Temple's bound by hand for the lowest S level of charges −3, −1, +7 with masses 8, 1, ∞

Particles 1, 2 and 3 have charges −3, −1, +7 and masses 8, 1, ∞, and move in continuous space. With ħ = 1,
H = p₁²/16 + p₂²/2 − 21/r₁ − 7/r₂ + 3/r₁₂,
where r₁ and r₂ are measured from particle 3.
The S sector has L = 0 and even parity. Its continuum starts at E∞ = −1764, the 1s energy of the pair (1, 3). Enclose its lowest level E₁ with a single exponential, relative to the binding energy B = E∞ − E₁.

Bounds are rounded outwards (lower ones down, upper ones up). Gaps and the final percentages come from the printed numbers.

The next level. Removing the positive term 3/r₁₂ lowers the first levels to −1788.5 (1s1s), −1770.125 (1s2s) and −1766.7222… (1s3s). On 1s1s and 1s2s, r₁₂ has the matrix D ≈ [0.21453, −0.079763; −0.079763, 0.85720], and by Cauchy–Schwarz 1/r₁₂ is at least the operator that is D⁻¹ on them and 0 elsewhere (Bazley's projection). Adding 3D⁻¹ to their energies gives [−1774.0148, 1.3479; 1.3479, −1766.4998], with eigenvalues −1774.249 and −1766.265. 1s3s and the higher states stay put, so, rounding down, E₂ ≥ −1766.73. With no level in between, (H − E₁)(H + 1766.73) ≥ 0, which is Temple's E₁ ≥ ⟨H⟩ − σ²/(−1766.73 − ⟨H⟩) for a state with ⟨H⟩ < −1766.73 and variance σ².

An uncorrelated function. Take φ = exp(−168r₁ − 3.5r₂), with θᵢ the angle at particle i:
Hφ/φ = −1770.125 − 3.5/r₂ + 3/r₁₂.
Here ⟨1/r₂⟩ = 3.5 and ⟨1/r₁₂⟩ = 58776/16807, so ⟨H⟩ ≈ −1770.125 − 12.250 + 10.491 = −1771.884, which rounds up to −1771.88. Also ⟨1/r₁₂²⟩ ≈ 24.37, ⟨1/r₂²⟩ = 24.5 and ⟨1/(r₂r₁₂)⟩ = 1164/49. The covariances of 1/r₂ and 1/r₁₂ are
[12.25, 11.52; 11.52, 12.14].
Weighted by the coefficients in Hφ/φ, the diagonal gives 150.1 + 109.3 and the cross terms −241.9, so σ² ≈ 17.5. Subtracting 17.5/5.15 gives −1775.28 ≤ E₁ ≤ −1771.88.

A correlated function. Take φ = exp(−168r₁ − 4r₂ + 0.1r₁₂):
Hφ/φ ≈ −1772.006 − 3/r₂ + 2.8875/r₁₂ + 2.1 cos θ₁ + 0.4 cos θ₂.
Here ⟨1/r₂⟩ ≈ 3.9001, ⟨1/r₁₂⟩ ≈ 3.8959, ⟨cos θ₁⟩ ≈ 0.023785 and ⟨cos θ₂⟩ ≈ 0.99898, so ⟨H⟩ ≈ −1772.006 − 11.700 + 11.249 + 0.050 + 0.400 = −1772.007, which rounds up to −1772.00. The covariances of 1/r₂, 1/r₁₂, cos θ₁ and cos θ₂ are
[15.214, 14.198, 0.084512, −0.017640; 14.198, 15.039, −4.1514e-4, −0.017436; 0.084512, −4.1514e-4, 0.33321, −1.0379e-4; −0.017640, −0.017436, −1.0379e-4, 8.3590e-5].
Weighted by the coefficients in Hφ/φ, the diagonal gives 136.93 + 125.39 + 1.47 + 0.00001 and the cross terms −247.05, so σ² ≈ 16.74. Subtracting 16.74/5.27 gives −1775.18 ≤ E₁ ≤ −1772.00.

For scale, a separate calculation with 111 Hylleraas terms gives −1772.01538 ≤ E₁ ≤ −1772.01448, whose upper end gives B ≈ 8.01. These are several choices of exp(−αr₁ − βr₂ + γr₁₂), some tuned on a coarse grid:
choice | α, β, γ | E₁ ≤ | σ² | E₁ ≥ | gap/B
hydrogenic | 168, 7, 0 | −1767.5658 | 429 | −2281 | 64
tuned for ⟨H⟩ at γ = 0 | 168, 4, 0 | −1772.01 | 18.0 | −1775.42 | 0.43
tuned for Temple at γ = 0 | 168, 3.5, 0 | −1771.88 | 17.5 | −1775.28 | 0.42
tuned for ⟨H⟩ | 168, 4, 0 | −1772.01 | 18.0 | −1775.42 | 0.43
tuned for Temple | 168, 4, 0.1 | −1772.00 | 16.74 | −1775.18 | 0.40
exact cusps | 168, 7, 8/3 | −1771.52 | 1043 | −1990 | 27

One more term, ψ = (1 + t f) exp(−168r₁ − 4r₂ + 0.1r₁₂), with t chosen for the lower bound:
f | t | E₁ ≤ | σ² | E₁ ≥ | gap/B
r₁r₂ cos θ₃ | 0.17 | −1772.00 | 15.9 | −1775.02 | 0.38
r₂² | 2.1 | −1771.10 | 14.52 | −1774.43 | 0.42
The table leaves out f = r₁₂, r₁₂², (r₁ − r₂)², r₁r₂, r₁, r₂ and (r₁₂ − r₂), each of which removes under 3% of the lower bound's error. For f = r₂², in Lehmann's form, E₁ ≥ −1766.73 + ‖(H + 1766.73)ψ‖²/⟨ψ|H + 1766.73|ψ⟩ ≈ −1766.73 − (44.58 + 11.52t + 1.650t²)/(5.277 + 2.000t + 0.09224t²), which at t = 2.1 is at least −1774.43.

Measured from −1772.01448, that function's upper bound is 11% of B higher and its lower bound 30% lower, against 210% without repulsion. Bazley's small matrix itself gives E₁ ≥ −1774.25, which is 28% lower, and so beats every Temple bound from these one- and two-term functions.